Weighted cluster bounds for the ionic Hubbard model on the simple cubic lattice at n = 5/4

Spin-½ electrons move on an infinite three-dimensional lattice with sites A and B in each cell. Each cell's bonds, with the far end's cell offset in brackets, are A–B, B–A(1,0,0), B–A(0,1,0), B–A(0,0,1), B–A(0,1,1), A–B(1,−1,−1). Each site has six bonds.

  H = −Σ_bonds t T_ij + Σ_sites [U d_i + ε n_i],

with T_ij = Σ_σ (c†_iσ c_jσ + h.c.), n_i = n_i↑ + n_i↓ and d_i = n_i↑ n_i↓. Here t = 1 and U = 8; ε = 1 on A; ε = −1 on B. There are n = 5/4 electrons per site, or 5/2 per cell, and e is the ground-state energy per site. How well do clusters of 2 to 8 sites, and stars, bound e from below?

Bounds are rounded outwards (lower ones down, upper ones up), and levels are rounded down unless marked “about”. Unless stated otherwise, gaps and percentages come from the printed numbers.

Single bonds. Sharing each site's terms equally among its bonds writes H as a sum of two-site operators h.
  6 per cell (1 = A, 2 = B): h = −T_12 + (4/3)(d_1 + d_2) + (1/6) n_1 − (1/6) n_2. Its covalent and two ionic singlets form [[0, −√2, −√2], [−√2, 5/3, 0], [−√2, 0, 1]]. With N = 0 to 4 electrons the lowest levels are 0, −(1/6)√37 ≥ −1.0138, −1.4553, 4/3 − (1/6)√37 ≥ 0.3195 and 8/3.
A bond holds N = 5/2 on average, and the cheapest mixture has N = 2 and 3, with weights 1/2 and 1/2, so e ≥ 3 × [1/2 × (−1.4553) + 1/2 × (0.3195)] = −1.7037.

Stars. Give each site its own terms, with μ = 6.5, and half of each of its bonds. Its neighbours then enter through a single orbital 2, with hopping ½√(Σt²).
  A: Σt² = 6 × 1², so h = −√1.5 T_12 + 8 d_1 − 5.5 n_1, with lowest levels 0, −2.75 − 0.25√145 ≥ −5.7604, −6.7457, −6 and −3 for N = 0 to 4.
  B: Σt² = 6 × 1², so h = −√1.5 T_12 + 8 d_1 − 7.5 n_1, with lowest levels 0, −3.75 − 0.25√249 ≥ −7.6950, −9.1938, −8.5 and −7 for N = 0 to 4.
So e ≥ [−6.7457 − 9.1938 + 6.5 × 2.5]/2 ≥ 0.1552.

Upper bounds come from trial states. Uncorrelated sites, filled at random so as to minimize just the on-site terms, have energy 1.75. A Hartree–Fock state in a doubled cell (local spins up to 0.39, a net spin of 0.12 per site, densities that differ by up to 0.24 on equivalent sites) gives e ≤ 0.9383. Separate rods holding 2/3 of the bonds, in matrix-product states of bond dimension 50, give e ≤ 1.0455. A gap is the distance from a lower bound to 0.9383, relative to the energy 1.75 − 0.9383 = 0.8117 gained over the uncorrelated sites.

Anderson's clusters. Averaging a ground state over the lattice's symmetries keeps its energy and gives equivalent terms equal means. So if a cluster operator h has the same total coefficient, for each type of term, as one cell of H − μ Σ n_i, then 2e − 2.5μ = ⟨h⟩, which is at least the lowest level λ of h over all sectors of particle number and Sᶻ. Each bound has its own best μ, and a cluster's means refer to a mixture of the lowest states of h with the right density. The table gives the lower bound on e when each total is shared equally, and when the shares are optimized. Sites are named by position, so B100 is site B of cell (1,0,0).
row | sites | shape | bonds | largest sector | equal weights | optimized | gap | seconds
(a) | A000 B000 A001 | path | 2 | 9 | −1.2394 | −1.2394 | 268% | <0.1
(b) | A011 B011 B100 A111 | 4-ring | 4 | 36 | −0.4674 | −0.4674 | 173% | <0.1
(c) | A000 B000 A001 A100 | star | 3 | 36 | −0.6184 | −0.6184 | 192% | <0.1
(d) | A011 B011 A012 B100 A111 | 4-ring, one dangling site | 5 | 100 | −0.3839 | −0.3045 | 153% | 0.2
(e) | A000 B000 A001 A010 A011 | star | 4 | 100 | −0.3127 | −0.3127 | 154% | <0.1
(f) | A011 B011 A012 B100 B101 A111 | two 4-rings | 7 | 400 | −0.2740 | −0.1817 | 138% | 0.4
(g) | A000 B000 A001 A010 A011 A100 | star | 5 | 400 | −0.0751 | −0.0751 | 125% | 0.2
(h) | A011 B011 A012 B100 A101 B101 A111 | three 4-rings | 9 | 1225 | −0.0844 | −0.0482 | 122% | 0.9
(i) | A011 A100 B100 A101 A110 A111 A200 | star | 6 | 1225 | 0.0817 | 0.0817 | 106% | 0.6
(j) | B010 A011 B011 A021 B100 A110 B110 A111 | six 4-rings | 12 | 4900 | 0.0866 | 0.0866 | 105% | 2
(k) | A011 B011 A100 B100 A101 A110 A111 A200 | 4-ring, four dangling sites | 8 | 4900 | −0.0989 | 0.1245 | 100% | 4
With equal weights (h) and (k) each lose to some smaller cluster. At equal size, optimized (g) beats (f), (i) beats (h) and (k) beats (j) despite having fewer bonds. No row reaches the star bound.

Number the sites as listed, from 1. Row (d) has bonds 12 14 23 25 45. Its optimized weights, at μ = 7.13, round to
  h = −3.12(T_12 + T_25)/2 − 1.97(T_14 + T_45)/2 − 0.91 T_23 + 7.41(d_1 + d_5)/2 + 0.59 d_3 + 5.97 d_2 + 2.03 d_4 − 5.63(n_1 + n_5)/2 − 0.5 n_3 − 6.09 n_2 − 2.04 n_4.
With 0, 1, 2, … electrons the lowest levels are about 0.00, −7.37, −12.61, −15.00, −17.21, −18.36, −18.435, −18.433, −18.09, −15.66, −12.52. The proved minimum gives e ≥ [−18.4348 + 7.13 × 2.5]/2 = −0.3049. A separate certificate, not shown, has less rounded coefficients, and its own minimum over all particle numbers gives −0.3045.

Row (f) has bonds 12 14 23 26 35 46 56. Its optimized weights, at μ = 6.87, round to
  h = −1.93(T_12 + T_23)/2 − 1.02(T_14 + T_35)/2 − 1.33 T_26 − 1.72(T_46 + T_56)/2 + 3.39(d_1 + d_3)/2 + 4.61 d_6 + 4.64 d_2 + 3.36(d_4 + d_5)/2 − 2.68(n_1 + n_3)/2 − 3.19 n_6 − 4.47 n_2 − 3.4(n_4 + n_5)/2.
The levels are about 0.00, −5.76, −10.22, −12.36, −14.31, −15.96, −17.35, −17.539, −17.538, −17.18, −16.58, −14.43, −11.48. The proved minimum gives e ≥ [−17.5391 + 6.87 × 2.5]/2 ≥ −0.1821. A separate certificate with less rounded coefficients gives −0.1817.

Row (k) has bonds 12 14 27 34 45 46 47 48. In its certificate, at μ = 7.09, h is the sum over rows of the coefficient times the average of the operators.
operators | equal share | mean at equal shares (uncertified) | optimized coefficient, rounded
T_ij, total −6:
  T_12, T_27 | 1/4 | 1.09 | −0.37
  T_14, T_47 | 1/4 | 0.58 | −2.22
  T_34, T_45, T_46, T_48 | 1/2 | 0.76 | −3.41
d_i on A, total 8:
  d_1, d_7 | 1/3 | 0.28 | 4.67
  d_3, d_5, d_6, d_8 | 2/3 | 0.17 | 3.33
d_i on B, total 8:
  d_2 | 1/2 | 0.40 | 0.46
  d_4 | 1/2 | 0.39 | 7.54
n_i on A, total −6.09:
  n_1, n_7 | 1/3 | 1.19 | −3.55
  n_3, n_5, n_6, n_8 | 2/3 | 1.14 | −2.54
n_i on B, total −8.09:
  n_2 | 1/2 | 1.36 | −0.44
  n_4 | 1/2 | 1.32 | −7.65
The levels are about 0.00, −8.40, −12.34, −13.95, −15.15, −15.75, −16.35, −16.95, −17.458, −17.477, −17.476, −17.35, −17.23, −16.88, −16.53, −14.83, −12.36. The proved minimum gives e ≥ [−17.4766 + 7.09 × 2.5]/2 = 0.1242. A separate certificate with less rounded coefficients gives 0.1245. Equal weights let ⟨T_12⟩ exceed ⟨T_14⟩ by 0.51, and the optimum brings both to about 0.69.

Reweighting (k) gains 0.2234, or 22% of its gap at equal weights. By the unrounded bounds of separate runs, reweighting only T_ij gives 47% of that gain, only d_i gives 9% and only n_i gives 2%. Reweighting all but T_ij gives 33%, all but d_i gives 62% and all but n_i gives 59%.

The gap 0.8138 of (k) splits among the terms of H by the difference of their uncertified means:
term | coefficient per site | mean in the bound | in the best trial state | part of the gap
T_ij | −3 | 0.6933 | 0.4641 | 0.6876
d_i on A | 4 | 0.1657 | 0.1219 | −0.1752
d_i on B | 4 | 0.4171 | 0.5160 | 0.3956
n_i on A | 0.5 | 1.1233 | 1.0291 | −0.0471
n_i on B | −0.5 | 1.3767 | 1.4709 | −0.0471

Result: 0.1552 ≤ e ≤ 0.9383, a gap of 96%. The lower bound comes from the stars, as worked above.